17 free fermions in a decomino

A · · · · ·
B C D E F G
H I · J · ·

A to J are unit squares. Spinless fermions fill the lowest 17 levels λₙ of the continuum −∇² in their union, which has hard walls. Bound each level and the total energy. Which level is sin πx sin πy?

Bounds are rounded outwards (lower ones down, upper ones up). Gaps and percentages come from the printed bounds.

With area 10, the Li–Yau bound on the sum is 2π×17²/10 ≥ 181.5. Cutting the region into rectangles, and freeing each side that isn't entirely wall, lowers every level. A rectangle's levels are π² times the sum of (half-waves/length)² along x and y:

piece | size | hard on | levels/π²
ABH | 1×3 | left, bottom, top | (1/2)² + (1/3)² = 13/36; (1/2)² + (2/3)² = 25/36; (1/2)² + 1 = 5/4; (1/2)² + (4/3)² = 73/36; (3/2)² + (1/3)² = 85/36; too high: (3/2)² + (2/3)² = 97/36
CDE | 3×1 | top | 0 + (1/2)² = 1/4; (1/3)² + (1/2)² = 13/36; (2/3)² + (1/2)² = 25/36; 1 + (1/2)² = 5/4; (4/3)² + (1/2)² = 73/36; 0 + (3/2)² = 9/4; (1/3)² + (3/2)² = 85/36; too high: (2/3)² + (3/2)² = 97/36
FG | 2×1 | right, bottom, top | (1/4)² + 1 = 17/16; (3/4)² + 1 = 25/16; too high: (5/4)² + 1 = 41/16
I | 1×1 | right, bottom | (1/2)² + (1/2)² = 1/2; (1/2)² + (3/2)² = 5/2; (3/2)² + (1/2)² = 5/2; too high: (3/2)² + (3/2)² = 9/2
J | 1×1 | left, right, bottom | 1 + (1/2)² = 5/4; too high: 1 + (3/2)² = 13/4

Hard partitions raise every level:

piece | size | levels/π²
A, J | 1×1 | 1 + 1 = 2; too high: 1 + 2² = 5
BCHI | 2×2 | (1/2)² + (1/2)² = 1/2; (1/2)² + 1 = 5/4; 1 + (1/2)² = 5/4; 1 + 1 = 2; (1/2)² + (3/2)² = 5/2; (3/2)² + (1/2)² = 5/2; 1 + (3/2)² = 13/4; (3/2)² + 1 = 13/4; too high: (1/2)² + 2² = 17/4
DEFG | 4×1 | (1/4)² + 1 = 17/16; (1/2)² + 1 = 5/4; (3/4)² + 1 = 25/16; 1 + 1 = 2; (5/4)² + 1 = 41/16; (3/2)² + 1 = 13/4; (1/4)² + 2² = 65/16; (7/4)² + 1 = 65/16; too high: (1/2)² + 2² = 17/4

Crouzeix–Raviart levels μₙ on triangles of diameter at most h give 1/λₙ ≤ 1/μₙ + (0.1893h)² (Liu). This proves λ₂₀ ≥ 38.3, which lets the Lehmann–Goerisch method turn 19 piecewise polynomial Ritz functions into lower bounds. Level by level, there are four lower bounds and two upper ones:

n | ≥ cut | ≥ enclosing 6×3 box | ≥ Liu | ≥ Lehmann | ≤ Ritz | ≤ partitioned
1 | 2.46 | 1.37 | 4.46 | 4.48923 | 4.48925 | 4.94
2 | 3.56 | 2.19 | 7.93 | 8.03047 | 8.03051 | 10.49
3 | 3.56 | 3.56 | 9.96 | 10.05285 | 10.05288 | 12.34
4 | 4.93 | 4.66 | 10.43 | 10.51181 | 10.51184 | 12.34
5 | 6.85 | 5.48 | 11.70 | 11.77115 | 11.77117 | 12.34
6 | 6.85 | 5.48 | 13.70 | 13.78562 | 13.78564 | 15.43
7 | 10.48 | 6.85 | 14.88 | 14.97529 | 14.97531 | 19.74
8 | 12.33 | 7.95 | 15.97 | 16.07824 | 16.07827 | 19.74
9 | 12.33 | 8.77 | 17.20 | 17.33381 | 17.33385 | 19.74
10 | 12.33 | 10.14 | 19.60 | 19.73920 | 19.73921 | 19.74
11 | 15.42 | 10.96 | 21.44 | 21.63854 | 21.63861 | 24.68
12 | 20.01 | 10.96 | 23.11 | 23.39738 | 23.39750 | 24.68
13 | 20.01 | 11.24 | 24.15 | 24.43330 | 24.43344 | 25.30
14 | 22.20 | 12.33 | 27.27 | 27.57077 | 27.57106 | 32.08
15 | 23.30 | 14.25 | 28.47 | 28.79348 | 28.79393 | 32.08
16 | 23.30 | 14.25 | 29.47 | 29.87153 | 29.87199 | 32.08
17 | 24.67 | 14.53 | 31.38 | 31.80903 | 31.81029 | 40.10

Below, bracketing sums the cut and partitioned columns, and the finer Liu row and the last row sum theirs. The other rows are separate runs. Rows with a polynomial degree use Lehmann–Goerisch and Ritz, on meshes that are plain or graded towards the re-entrant corners. Liu's totals are compared with the last upper bound.

method | size | total ≥ | total ≤ | gap/upper | time
bracketing | 5 and 4 pieces | 224 | 358 | 37% | –
Liu, h = 0.35 | 440 edges | 274.5 | – | 13% | 50 ms
Liu, h = 0.088 | 7520 edges | 311.1 | – | 1.0% | 1.2 s
degree 2 | 121 functions | 231 | 331 | 30% | 30 ms
degree 3 | 301 functions | 310.9 | 315.5 | 1.5% | 50 ms
degree 3, graded | 709 functions | 312.7 | 314.9 | 0.70% | 90 ms
degree 5, graded | 3221 functions | 314.2817 | 314.2848 | 0.00099% | 0.4 s

The function sin πx sin πy vanishes on every grid line, so 2π² = 19.739… is an exact level. Only the enclosure of λ₁₀ contains it, so it is that level, and simple. It has 10 nodal domains, which is all that Courant's theorem allows.